Is there a complete gap above band 6 of a hexagonal lattice with space group P3̄c1?

An atom in the infinite continuum has H = −∇² + V with

V = −0.8 [cos(x + 2z) + cos(y − 2z) + cos(x − y − 2z)] + 1.5 [sin(2x − y) − sin(x − 2y) − sin(x + y)] sin z.

The coordinates are the phases bᵢ·r of the cell's reciprocal basis, so ∇² = ∂x² + ∂x∂y + ∂y² + 0.5∂z², with energies in units of ħ²b₁²/2m. Reciprocal vectors G = (h, j, l) have integer entries, and |G|² = h² + hj + j² + 0.5l². Bound Δ = min E₇(k) − max E₆(k), over the whole Brillouin zone of the primitive cell. Γ is the point k = 0.

Bounds are rounded outwards (lower ones down, upper ones up), and squared distances are rounded up. Percentages and bounds on Δ come from the printed numbers, unless marked “before rounding” or “by slope”.

Term by term V ≥ −(0.8×3 + 1.5×3) = −6.9, and subdividing the cell proves V ≥ v = −4.01. Treated as separate oscillators (uncertified), the wells give Δ ≈ 0.35.

well at (in units of π) | per primitive cell | V | curvatures κ | quanta √(2κ) | lowest level
(0, 0.72, 1/2) | 6 | −4.01 | 1.31, 5.70, 6.90 | 1.62, 3.38, 3.71 | 0.35
(0, 0, 0) | 6 | −2.40 | 1.20, 1.20, 4.80 | 1.55, 1.55, 3.10 | 0.70

Symmetry and time reversal leave 1/12 of the zone, a polyhedron with corners A = (0, 0, 1/2), A′ = (0, 0, −1/2), L = (1/2, 0, 1/2), L′ = (1/2, 0, −1/2), H = (1/3, 1/3, 1/2) and H′ = (1/3, 1/3, −1/2), where |k|² ≤ 11/24. Plane waves up to a cutoff give upper bounds. On the rest H(k) ≥ d(G) = (|G| − |k|max)² − 4.01. If every d exceeds 0.4, subtracting Σ V|G⟩⟨G|V/(d − 0.4) over them (Schur) gives a lower matrix, whose levels below 0.4 are lower bounds at every k. Where a coarse search puts the edges, the two matrices give:

G² up to | waves | least d | E₆ at K = (1/3, 1/3, 0) | E₇ at Γ
2 | 23 | (√3 − 0.677)² − 4.01 ≈ −2.9 | ≤ 0.336, no lower bound | ≤ 0.358, no lower bound
4.5 | 73 | (√5 − 0.677)² − 4.01 ≈ −1.6 | ≤ 0.030, no lower bound | ≤ 0.125, no lower bound
7.5 | 157 | (√8 − 0.677)² − 4.01 ≈ 0.6 | [−0.725, −0.183] | [−0.645, −0.110]
11.5 | 273 | (√12 − 0.677)² − 4.01 ≈ 3.8 | [−0.303, −0.239] | [−0.133, −0.119]
16 | 443 | (√16.5 − 0.677)² − 4.01 ≈ 7.4 | [−0.2667, −0.2615] | [−0.1251, −0.1235]

With 443 waves, the symmetry points and corners show that Δ ≤ −0.123 + 0.267 = 0.144:

k | levels for V = 0 | lower bands, roughly | E₆ | E₇
Γ | 0, 1/2 (×2), 1 (×6) | −0.76, −0.56, −0.28, −0.28, −0.27 | [−0.276, −0.271] | [−0.126, −0.123]
A | 1/8 (×2), 9/8 (×14) | −0.68, −0.68, −0.28, −0.28, −0.28 | [−0.281, −0.275] | [0.057, 0.061]
M = (1/2, 0, 0) | 1/4 (×2), 3/4 (×6) | −0.60, −0.56, −0.47, −0.41, −0.32 | [−0.307, −0.302] | [0.020, 0.022]
K = (1/3, 1/3, 0) | 1/3 (×3), 5/6 (×6) | −0.55, −0.55, −0.48, −0.43, −0.43 | [−0.267, −0.261] | [0.033, 0.036]
L | 3/8 (×4), 7/8 (×4) | −0.54, −0.54, −0.48, −0.48, −0.33 | [−0.340, −0.333] | [0.193, 0.197]
H | 11/24 (×6), 35/24 (×12) | −0.49, −0.49, −0.49, −0.49, −0.40 | [−0.404, −0.399] | [0.247, 0.251]

In between, use that H(k) − |k|² is affine in k. Cut the domain into eight cells and freeze the six lowest states of each centre. Their top Ritz value is at least E₆ and convex in k, so the corners prove E₆ ≤ 0.019:

corners (worst 6 cells) | top Ritz value there
(1/6, 1/6, 0), L, L′, H′ | −0.188, 0.019, −0.220, −0.207
A, A′, L′, (1/6, 1/6, 0) | 0.018, −0.115, −0.138, −0.229
A, L, H, (1/6, 1/6, 0) | −0.074, −0.266, −0.300, −0.154
(1/6, 1/6, 0), A′, L′, H′ | −0.150, −0.081, −0.267, −0.305
A, L, (1/4, 0, 0), (1/6, 1/6, 0) | −0.097, −0.247, −0.233, −0.200
(1/6, 1/6, 0), (5/12, 1/6, 0), H, H′ | −0.212, −0.253, −0.123, −0.122

For E₇, cut the domain afresh, and in each cell add to the lower matrix a large multiple of the projector on the centre's six lowest states. That has rank six, so the least eigenvalue μ is still at most E₇. For any point c, μ − |k − c|² is concave in k, so its least value at the corners bounds the whole cell. With rounded entries this gives E₇ ≥ −0.234:

corners (worst 6 cells) | μ there | c | squared distance to c | least difference
A, A′, (1/4, 0, 0), (1/6, 1/6, 0) | −0.107, −0.109, −0.062, −0.045 | (0, 0, 0) | 0.125, 0.125, 0.063, 0.084 | −0.234
(1/6, 1/6, 0), L, H, H′ | −0.060, 0.110, 0.172, −0.096 | (0.39, 0.23, −0.18) | 0.085, 0.271, 0.240, 0.060 | −0.161
(1/6, 1/6, 0), L, L′, H′ | −0.056, −0.092, 0.120, 0.155 | (0.44, 0.1, 0.21) | 0.083, 0.050, 0.260, 0.293 | −0.142
(1/6, 1/6, 0), A′, L′, H′ | −0.116, 0.003, 0.172, 0.228 | (0.13, 0.13, −0.11) | 0.011, 0.127, 0.182, 0.201 | −0.127
A, L, H, (1/6, 1/6, 0) | 0.000, 0.168, 0.225, −0.116 | (0.13, 0.13, 0.11) | 0.127, 0.182, 0.201, 0.011 | −0.127
(1/4, 0, 0), A′, L′, (1/6, 1/6, 0) | −0.109, 0.010, 0.166, −0.091 | (0.2, 0.01, −0.09) | 0.007, 0.127, 0.172, 0.025 | −0.117

Conversely, E₆ ≥ −0.2667 at K = (1/3, 1/3, 0) and E₇ ≤ −0.1235 at Γ, so Δ ≤ 0.1432. The slack is the distance to that, as a share of its size. Now bisect the worst cell repeatedly, each half keeping its parent's bound if that is better. Here the corner values and distances aren't rounded. For comparison, the last column uses only that √(E + 4.01) has slope at most 1 in k, with at least as many cells.

cells | max E₆ ≤ | min E₇ ≥ | Δ ≥ | slack | time | Δ ≥, by slope
3 + 3 | 0.242 | −0.354 | −0.596 | 516% | 0.5 s | −4.358
8 + 8 | 0.019 | −0.233 | −0.252 | 276% | 1.6 s | −3.312
40 + 40 | −0.186 | −0.132 | 0.054 | 62% | 8.9 s | −1.663
200 + 200 | −0.242 | −0.126 | 0.116 | 19% | 45 s | −0.783
800 + 200 | −0.2588 | −0.1251 | 0.1337 | 6.6% | 68 s | −0.365

So 0.1337 ≤ Δ ≤ 0.1432, and the gap is complete. Before rounding, the cutoff's uncertainty in the two levels behind the upper bound makes up 72% of this interval. The cells that could still hold the edges are too spread out to locate them. The oscillator estimate is about 2.4 to 2.6 times the gap.

The same proof at other depths gives:

V scaled by | max E₆ | min E₇ | Δ
0.25 | [0.904, 0.914] | [0.676, 0.681] | [−0.238, −0.223]
0.5 | [0.584, 0.600] | [0.480, 0.488] | [−0.120, −0.096]
0.75 | [0.194, 0.223] | [0.185, 0.189] | [−0.038, −0.005]
1 | [−0.2667, −0.2588] | [−0.1251, −0.1235] | [0.1337, 0.1432]

The gap opens between 0.75 and 1 times this depth.